The fourth electron miniband of a GaAs/AlGaAs superlattice with seven layers in 24.2 nm

At zero in-plane momentum, an electron's envelope u(z) has H = −(d/dz) p (d/dz) + V, with p = (38.1/m) meV nm² for a relative mass m. These model layers repeat without end:

layer | material | d (nm) | V (meV) | m
1 | Al0.3Ga0.7As | 1.2 | 250 | 0.092
2 | GaAs | 5 | 0 | 0.067
3 | Al0.1Ga0.9As | 1 | 85 | 0.075
4 | Al0.3Ga0.7As | 2.5 | 250 | 0.092
5 | GaAs | 6 | 0 | 0.067
6 | Al0.3Ga0.7As | 1.5 | 250 | 0.092
7 | GaAs | 7 | 0 | 0.067

Enclose miniband 4 for all Bloch vectors, in meV.

All bounds are rounded outwards (lower ones down, upper ones up). Widths, gaps and percentages come from the printed bounds.

A free (Neumann) cut lets u jump, so it can only lower the levels. A hard (Dirichlet) one forces u = 0, and can only raise them. Neither leaves any dependence on the Bloch vector. Cutting all seven interfaces leaves boxes with levels V + p(jπ/d)², from j = 0 if free and j = 1 if hard. Here p ≈ 414.13, 568.66, 508.00, 414.13, 568.66, 414.13, 568.66 and pπ²/d² ≈ 2838.4, 224.50, 5013.8, 653.97, 155.90, 1816.6, 114.54. Rounded outwards, the free levels start 0, 0, 0, 85, 114 and the hard ones 115, 156, 225, 459, 624.

Cutting through the middles of layers 1, 4 and 6 leaves three wells.

between layers | lowest free levels ≥ | lowest hard levels ≤
1 and 4 | 46.6, 206.1 | 92.8, 367.8
4 and 6 | 43.3, 190.9 | 83.0, 336.5
6 and 1 | 30.1, 149.1, 396.8 | 74.5, 300.0, 682.1

Sorted, these put miniband 4 in [149.1, 300.0] and miniband 5 above 190.9, which doesn't separate them.

Each level is certified by a count. A layer's solution with end values u and w gives ⟨H − E⟩ = a(u² + w²) − 2buw, where q = √(|E − V|/p), a = pq cot qd and b = pq/sin qd (hyperbolic if E < V). Adding these forms gives an exact Schur complement, a cyclic matrix in which neighbouring interfaces couple by −b (the last by +b if u is antiperiodic). So the levels below E number Σ ⌊qd/π⌋, over layers with E > V, plus that matrix's negative pivots (Wittrick–Williams).

By Floquet theory the bottom of miniband 4 is the fourth antiperiodic level. At E = 176.7, with p and q unrounded in the later columns:

layer | E − V | q | qd | a | b
1 | −73.3 | 0.4207 | 0.505 | 373.94 | 330.87
2 | 176.7 | 0.5574 | 2.787 | −856.61 | 913.38
3 | 91.7 | 0.4249 | 0.425 | 477.06 | 523.61
4 | −73.3 | 0.4207 | 1.052 | 222.66 | 138.64
5 | 176.7 | 0.5574 | 3.345 | 1539.94 | −1572.22
6 | −73.3 | 0.4207 | 0.631 | 311.80 | 258.58
7 | 176.7 | 0.5574 | 3.902 | 333.22 | −459.91

From the interface before layer 1, the diagonal is 707.16, −482.67, −379.55, 699.72, 1762.60, 1851.74, 645.02 and the corner entry −459.91. These rounded entries have pivots 707, −637, 929, 405, 1715, 410, 0.68, of the same signs as the exact ones, so the count is 2 + 1 = 3 and the bottom is above 176.7.

The top of miniband 4 is the fourth periodic level. At E = 193.5:

layer | E − V | q | qd | a | b
1 | −56.5 | 0.3694 | 0.443 | 367.418 | 334.062
2 | 193.5 | 0.5833 | 2.917 | −1449.758 | 1487.224
3 | 108.5 | 0.4622 | 0.462 | 471.308 | 526.544
4 | −56.5 | 0.3694 | 0.923 | 210.259 | 144.259
5 | 193.5 | 0.5833 | 3.500 | 885.583 | −945.670
6 | −56.5 | 0.3694 | 0.554 | 303.775 | 262.452
7 | 193.5 | 0.5833 | 4.083 | 241.386 | −410.246

From the interface before layer 1, the diagonal is 608.804, −1082.340, −978.450, 681.567, 1095.842, 1189.358, 545.161 and the corner entry 410.246. These rounded entries have pivots 609, −1266, 769, 321, 1031, 322, −0.34, of the same signs as the exact ones, so the count is 2 + 2 = 4 and the top is below 193.5.

Bisecting on the same count gives the levels for each choice of cut:

cut at | bottom ≥ | top ≤ | excess over the last row's width | time
every interface | 85 | 459 | 2137% | –
every barrier | 149.1 | 300.0 | 803% | 0.5 s
middle of layer 1 only | 167.2 | 212.4 | 170% | 0.1 s on average
middle of layer 2 only | 89 | 216 | 660% | –
middle of layer 3 only | 176.3 | 200.6 | 45% | –
middle of layer 4 only | 176.68 | 193.53 | 0.78% | –
middle of layer 5 only | 84 | 223 | 731% | –
middle of layer 6 only | 171.6 | 215.1 | 160% | –
middle of layer 7 only | 85 | 195 | 558% | –
no cut | 176.75 | 193.47 | – | 0.1 s

The free cut in layer 1 loses about 9.6 at the bottom. Adding γu² just after it and subtracting γu² just before it changes nothing in the uncut crystal, but makes the bound 173.82 at γ = −60, 176.75 at γ = −120 and 158.77 at γ = −240 meV nm. These γ are chosen from the uncut crystal's edge state, as about half, once and twice its p(du/dz)/u ≈ −121 there.

With no cut, the bottom is also at most 176.76 and the top at least 193.46, so the width lies in [16.70, 16.72]. Miniband 3 ends in [83.83, 83.84], so the gap below lies in [92.91, 92.93]. Miniband 5 starts in [229.57, 229.58], so the gap above lies in [36.10, 36.12].